Density-matrix bounds for the 1-silylallyl radical (H₃SiCHCHCH₂) as it twists about C1–C2, (5e, 5o)

The model geometry is Cs, with these bond lengths in Å: C1–C2 1.36; C2–C3 1.39; Si–C3 1.86; C1–H1 1.08; C1–H2 1.08; C2–H3 1.08; C3–H4 1.08; Si–H5, Si–H6 1.47; Si–H7 1.46. Angles: C3–C2–C1 124°, Si–C3–C2 125°, H3–C2–C1 118°, H1–C1–C2 122°, H2–C1–C2 121°, H4–C3–C2 116°, H7–Si–C3 109°, H5–Si–C3 110°. Dihedrals: H5–Si–C3–C2 120°, Si–C3–C2–C1 180°, C3–C2–C1–H1 180°, H2–C1–C2–C3 0°, H4–C3–C2–C1 0°, H7–Si–C3–C2 0°, H3–C2–C1–H1 0°. From there the two halves turn rigidly about C1–C2, until the dihedral H1–C1–C2–C3 is θ = 180°, 160°, 140°, 125°, 110°, 100° and 90°. At each point H is the Coulomb Hamiltonian of 5 electrons in the 5 natural orbitals of a doublet CASSCF/6-31G solution, with 17 inner orbitals kept full. This finite model is defined by its integrals in double precision, and its lower bounds say nothing about the continuum.

Orbitals at 180° (main atomic weights):
1: σ(C1–C2); C1 2p 38%, C2 2p 37%
2: π(C–C); C2 2p 49%, C1 2p 31%
3: nonbonding; C3 2p 58%, C1 2p 38%
4: π*(C–C); C2 2p 51%, C1 2p 31%
5: σ*(C1–C2); C1/C2 2p 54%, C1 2s 23%

E(θ) is H's lowest doublet eigenvalue, in millihartree (mEh) from −406.433 hartree. The correlation energy will mean its depth below Φ, the high-spin determinant of these orbitals with most weight in that state. How do the lower bounds hold up along this path, and what do they prove about its shape?

Energy bounds are rounded outwards (lower ones down, upper ones up). The gaps and percentages that follow come from the printed numbers.

⟨H⟩ is linear in the one- and two-electron density matrices (the moments), so its minimum under conditions that every state obeys is a lower bound, here certified in interval arithmetic. The minimizing moments are called the optimum. With annihilators a, occupations n = a†a and their total N, ⟨B†B⟩ ≥ 0 for any linear combination B of monomials aa (D), a†a† (Q) or a†a (G). For aaa (T1) or a†aa (T2), the three-electron terms cancel in ⟨B†B + BB†⟩ ≥ 0. With S_z = S = 1/2, the sum rules are ⟨X(N↑ − 3)⟩ = ⟨X(N↓ − 2)⟩ = ⟨XS₊⟩ = 0 for X = 1 or a†a.

Full CI gives the trial state Ψ, which is numerically exact, so the gaps below are the lower bounds' own slack.
θ | natural occupations | weight of Φ | correlation energy | E ≤
180° | 1.98 1.91 1.00 0.09 0.02 | 0.92 | 65.2 | −64.928
160° | 1.98 1.91 1.00 0.09 0.02 | 0.92 | 65.7 | −59.125
140° | 1.98 1.90 1.00 0.10 0.02 | 0.91 | 64.2 | −44.128
125° | 1.99 1.89 1.00 0.11 0.01 | 0.92 | 55.7 | −31.983
110° | 1.99 1.89 1.00 0.10 0.01 | 0.94 | 48.1 | −24.433
100° | 1.99 1.90 1.00 0.10 0.01 | 0.94 | 46.9 | −22.259
90° | 1.99 1.89 1.00 0.11 0.01 | 0.94 | 46.7 | −21.631

Lower bounds, with each gap as a share of the correlation energy:
θ | DQ | DQG | DQG+T1 | DQG+T1+T2
180° | −158.8 (144%) | −67.11 (3.3%) | −65.275 (0.53%) | −64.983 (0.084%)
160° | −150.1 (138%) | −61.37 (3.4%) | −59.452 (0.50%) | −59.179 (0.082%)
140° | −123.8 (124%) | −46.49 (3.7%) | −44.385 (0.40%) | −44.171 (0.067%)
125° | −93.8 (111%) | −34.27 (4.1%) | −32.158 (0.31%) | −32.007 (0.043%)
110° | −64.3 (83%) | −26.369 (4.0%) | −24.539 (0.22%) | −24.443 (0.021%)
100° | −52.4 (64%) | −23.970 (3.6%) | −22.345 (0.18%) | −22.265 (0.013%)
90° | −49.0 (59%) | −23.222 (3.4%) | −21.704 (0.16%) | −21.634 (0.0064%)
mean seconds | 0.1 | 0.2 | 0.4 | 2.0

Next is the DQG optimum, uncertified. An eigenvalue is the least value of a condition's mean square over B with coefficients of norm 1 (– if above −10⁻⁵).
θ | DQG gap | largest difference from Ψ's occupations | T1 eigenvalue | T2 eigenvalue | gap closed by T1
180° | 2.182 | 0.0049 | −0.0023 | −0.0037 | 84%
160° | 2.245 | 0.0049 | −0.0024 | −0.0039 | 85%
140° | 2.362 | 0.0048 | −0.0027 | −0.0045 | 89%
125° | 2.287 | 0.0044 | −0.0025 | −0.0038 | 92%
110° | 1.936 | 0.0034 | −0.0021 | −0.0030 | 95%
100° | 1.711 | 0.0022 | −0.0019 | −0.0029 | 95%
90° | 1.591 | 0.0018 | −0.0019 | −0.0030 | 95%

At 180°, Ψ has the leading weights |22100⟩ 0.923, |21110⟩ 0.046, |20120⟩ 0.017 (digits are occupations of that point's natural orbitals, in order). The DQG optimum violates T1, for example on orbitals 1 [σ(C1–C2)], 2 [π(C–C)] and 5 [σ*(C1–C2)]. Take B₁ = a₅↑a₂↓a₁↓ and B₂ = a₅↓a₂↑a₁↓ (braces are anticommutators).
rounded mean of | Ψ | DQG
{B₁†, B₁} = n₁↓n₂↓n₅↑ + (1−n₁↓)(1−n₂↓)(1−n₅↑) = 1 − n₁↓ − n₂↓ − n₅↑ + n₁↓n₂↓ + n₁↓n₅↑ + n₂↓n₅↑ | 0.0019 | 0.0011
{B₂†, B₂} = n₁↓n₂↑n₅↓ + (1−n₁↓)(1−n₂↑)(1−n₅↓) | 0.0008 | 0.0001
{B₁†, B₂} = [n₁↓ + (1−n₁↓)]a†₂↓a†₅↑a₅↓a₂↑ = a†₂↓a†₅↑a₅↓a₂↑ | 0.0010 | 0.0015
In the last column the cross term's size exceeds the Cauchy–Schwarz limit √(0.0011×0.0001) = 0.0003. For B = B₁ − B₂, ⟨B†B + BB†⟩ = 0.0011 + 0.0001 − 2×0.0015 = −0.0018, against 0.0007 in Ψ. Alone, this 2×2 block gives E ≥ −67.07, closing 1.8% of the gap.

That optimum also violates T2, for example on orbitals 1 [σ(C1–C2)], 4 [π*(C–C)] and 5 [σ*(C1–C2)]. Take B₁ = a†₄↑a₅↓a₁↑ and B₂ = a†₄↓a₅↓a₁↓.
rounded mean of | Ψ | DQG
{B₁†, B₁} = n₁↑(1−n₄↑)n₅↓ + (1−n₁↑)n₄↑(1−n₅↓) = n₄↑ − n₁↑n₄↑ + n₁↑n₅↓ − n₄↑n₅↓ | 0.0021 | 0.0011
{B₂†, B₂} = n₁↓(1−n₄↓)n₅↓ + (1−n₁↓)n₄↓(1−n₅↓) | 0.0010 | 0.0004
{B₁†, B₂} = −[n₅↓ + (1−n₅↓)]a†₁↑a†₄↓a₄↑a₁↓ = −a†₁↑a†₄↓a₄↑a₁↓ | −0.0011 | −0.0017
In the last column the cross term's size exceeds the Cauchy–Schwarz limit √(0.0011×0.0004) = 0.0007. For B = B₁ + B₂, ⟨B†B + BB†⟩ = 0.0011 + 0.0004 − 2×0.0017 = −0.0019, against 0.0009 in Ψ. Alone, this 2×2 block gives E ≥ −67.08, closing 1.4% of the gap.

At 140°, where the DQG gap is largest in mEh, Ψ has the leading weights |22100⟩ 0.913, |21110⟩ 0.054, |20120⟩ 0.021. The DQG optimum violates T2, for example on orbitals 1 [σ(C1–C2)], 3 [nonbonding] and 5 [σ*(C1–C2)]. Take B₁ = a†₃↓a₅↑a₃↑ and B₂ = a†₅↓a₅↑a₁↑.
rounded mean of | Ψ | DQG
{B₁†, B₁} = n₃↑(1−n₃↓)n₅↑ + (1−n₃↑)n₃↓(1−n₅↑) = n₃↓ − n₃↑n₃↓ + n₃↑n₅↑ − n₃↓n₅↑ | 0.0421 | 0.0426
{B₂†, B₂} = n₁↑n₅↑(1−n₅↓) + (1−n₁↑)(1−n₅↑)n₅↓ | 0.0013 | 0.0002
{B₁†, B₂} = −[n₅↑ + (1−n₅↑)]a†₃↑a†₅↓a₃↓a₁↑ = −a†₃↑a†₅↓a₃↓a₁↑ | −0.0054 | −0.0068
In the last column the cross term's size exceeds the Cauchy–Schwarz limit √(0.0426×0.0002) = 0.0029. For B = B₁ + 5B₂, ⟨B†B + BB†⟩ = 0.0426 + 25×0.0002 − 10×0.0068 = −0.0204, against 0.0206 in Ψ. Alone, this 2×2 block gives E ≥ −46.41, closing 3.4% of the gap.

That optimum also violates T1, for example on orbitals 1 [σ(C1–C2)], 2 [π(C–C)], 4 [π*(C–C)] and 5 [σ*(C1–C2)]. Take B₁ = a₄↓a₁↓a₁↑ and B₂ = a₅↓a₂↑a₁↓.
rounded mean of | Ψ | DQG
{B₁†, B₁} = n₁↑n₁↓n₄↓ + (1−n₁↑)(1−n₁↓)(1−n₄↓) = 1 − n₁↑ − n₁↓ − n₄↓ + n₁↑n₁↓ + n₁↑n₄↓ + n₁↓n₄↓ | 0.0346 | 0.0359
{B₂†, B₂} = n₁↓n₂↑n₅↓ + (1−n₁↓)(1−n₂↑)(1−n₅↓) | 0.0008 | −0.0001
{B₁†, B₂} = −[n₁↓ + (1−n₁↓)]a†₁↑a†₄↓a₅↓a₂↑ = −a†₁↑a†₄↓a₅↓a₂↑ | 0.0040 | 0.0051
The last column's −0.0001 for B₂ is already impossible, and the cross term makes it worse. For B = B₁ − 5B₂, ⟨B†B + BB†⟩ = 0.0359 − 25×0.0001 − 10×0.0051 = −0.0176, against 0.0146 in Ψ. Alone, this 2×2 block gives E ≥ −46.45, closing 1.7% of the gap.

At 90°, Ψ has the leading weights |22100⟩ 0.941, |20120⟩ 0.051, |02102⟩ 0.0042. The DQG optimum violates T1, for example on orbitals 1 [σ(C1–C2)], 2 [π(C2–C3)] and 4 [π*(C2–C3)]. Take B₁ = a₄↓a₁↓a₁↑ and B₂ = a₄↓a₂↓a₂↑.
rounded mean of | Ψ | DQG
{B₁†, B₁} = n₁↑n₁↓n₄↓ + (1−n₁↑)(1−n₁↓)(1−n₄↓) = 1 − n₁↑ − n₁↓ − n₄↓ + n₁↑n₁↓ + n₁↑n₄↓ + n₁↓n₄↓ | 0.0557 | 0.0555
{B₂†, B₂} = n₂↑n₂↓n₄↓ + (1−n₂↑)(1−n₂↓)(1−n₄↓) | 0.0001 | −0.0002
{B₁†, B₂} = [n₄↓ + (1−n₄↓)]a†₁↑a†₁↓a₂↓a₂↑ = a†₁↑a†₁↓a₂↓a₂↑ | 0.0027 | 0.0053
The last column's −0.0002 for B₂ is already impossible, and the cross term makes it worse. For B = B₁ − 7B₂, ⟨B†B + BB†⟩ = 0.0555 − 49×0.0002 − 14×0.0053 = −0.0285, against 0.0228 in Ψ. Alone, this 2×2 block, the better of two tried, gives E ≥ −23.141, closing 5.1% of the gap.

One point's lower bound and another's upper bound enclose E(90°) − E(180°), which the trial energies put at 43.297.
conditions | at least | at most | width over that
DQG | −23.222 − (−64.928) = 41.706 | −21.631 − (−67.11) = 45.479 | 8.7%
DQG+T1 | −21.704 − (−64.928) = 43.224 | −21.631 − (−65.275) = 43.644 | 0.97%
DQG+T1+T2 | −21.634 − (−64.928) = 43.294 | −21.631 − (−64.983) = 43.352 | 0.13%
DQG proves that 180° is the lowest of these points in this orbital space, whereas DQ cannot rule out 160°, 140° or 125°.